Local energies of the spin-(3/2, ½) Ising chain with single-ion anisotropy and a field along x

Each cell n ∈ ℤ has spins aₙ and bₙ of lengths 3/2 and ½ (ħ = 1), and

H = Σₙ [aᶻₙbᶻₙ + bᶻₙaᶻₙ₊₁ + 0.25 (aᶻₙ)² − aˣₙ − bˣₙ].

Bound the ground-state energy per cell, e, by Barta's inequality with Jastrow functions.

Bounds are rounded outwards (lower ones down, upper ones and ⟨H⟩ up), but values after ≈ are rounded to the nearest. Gaps come from the printed bounds.

No off-diagonal element in the z basis is positive. The ground state is then nonnegative, so for any ψ > 0, e is an average of the local energy Hψ/ψ per cell over configurations, and at least its minimum. For spins of length s and z component m, put ψ = φ Π √binomial(2s, s + m). A step from m to m ± 1 then contributes s ∓ m in place of a square root. A pattern lists the sites in the order a₁, b₁, a₂, … and repeats. Single and double arrows are m = ±½ and ±3/2.

For φ = 1 the local energy is 0.0625 on ⇑↑, −2.9375 on ⇑↓, −1.4375 on ↑↑, −2.4375 on ↑↓ and −2.6875 on ⇑↓↑↓, and a search of all patterns finds nothing lower than −2.9375.

For φ = Πₙ u^((aᶻₙ)²), lowering aᶻₙ multiplies φ by u^(−2aᶻₙ + 1); lowering bᶻₙ, by 1 (with the values before the move).

pattern | local energy | at u = 8/7
⇑↑ | 1.5625 − 1.5u⁻² | 0.4141
⇑↓ | −1.4375 − 1.5u⁻² | −2.5859
↑↑ | −0.9375 − 0.5u² | −1.5906
↑↓ | −1.9375 − 0.5u² | −2.5906
⇑↓↑↓ | −1.6875 − 0.75u⁻² − 0.25u² | −2.5882

Each piece of the local energy depends on at most two consecutive spins, so a configuration is a path through overlapping words, and the lowest is a cycle. The table shows a few, including the lowest from a search of them all, the pattern ↑↓, so e ≥ −2031/784 ≈ −2.5906.

For φ = Πₙ u^((aᶻₙ)²) v^(2 (aᶻₙbᶻₙ + bᶻₙaᶻₙ₊₁)), lowering aᶻₙ multiplies φ by u^(−2aᶻₙ + 1) v^(−2bᶻₙ₋₁ − 2bᶻₙ); lowering bᶻₙ, by v^(−2aᶻₙ − 2aᶻₙ₊₁).

pattern | local energy | at u = 24/25, v = 13/16
⇑↑ | 2.0625 − 1.5u⁻²v⁻² − 0.5v⁻⁶ | −2.1409
⇑↓ | −0.9375 − 1.5u⁻²v² − 0.5v⁶ | −2.15582
↑↑ | 0.5625 − 1.5v⁻² − 0.5u²v² | −2.0139
↑↓ | −0.4375 − 1.5v² − 0.5u²v⁻² | −2.1258

With words of three spins, the search finds no cycle below the pattern ⇑↓, so e ≥ −2.1559.

A matrix-product state of bond dimension 16 gives e ≤ −1.996. Each row below optimizes one factor for every product of z components of its type and of even degree. Distances count places in the order above. The factors printed above were simplified, so a row of the same type can do better. A gap is the distance to −1.996 as a fraction of that bound's depth below the infinite-temperature energy of 0.3125.

products | factors | e ≥ | gap | some lowest patterns | ⟨H⟩ in ψ | time
one site | 1 | −2.589 | 26% | ↓↑, ⇓↑ | −1.727 | 0.01 s
pairs, distance ≤ 1 | 3 | −2.135 | 6.0% | ⇑↑, ↑↓, ↓↑ | −1.983 | 0.01 s
pairs, distance ≤ 2 | 5 | −2.067 | 3.1% | ↑↓, ↓↑, ⇑↓↑↓ | −1.9914 | 0.02 s
pairs, distance ≤ 3 | 7 | −2.052 | 2.4% | ↑↓, ↓↑, ⇑↑⇑↓ | −1.9932 | 0.04 s
pairs, distance ≤ 4 | 9 | −2.046 | 2.2% | ↑↓, ↓↑, ⇑↓↑↓↑↓ | not computed | 0.3 s
degree ≤ 4, distance ≤ 2 | 13 | −2.037 | 1.8% | ⇑↓, ↑↓, ↓↑ | −1.9937 | 0.2 s
degree ≤ 4, distance ≤ 3 | 25 | −2.020 | 1.0% | ⇑↓, ↑↓, ↓↑ | −1.99524 | 1 s

So local energies and that state give −2.020 ≤ e ≤ −1.996. The lower bound comes from the optimized factors of the row “degree ≤ 4, distance ≤ 3”, by a separate certificate that is not printed. For comparison, locally translation-invariant density matrices on five spins give e ≥ −2.009 (0.2 s), a gap of 0.013, which is 1.8 times narrower than the 0.024 of local energies. Altogether, with those density matrices, −2.009 ≤ e ≤ −1.996.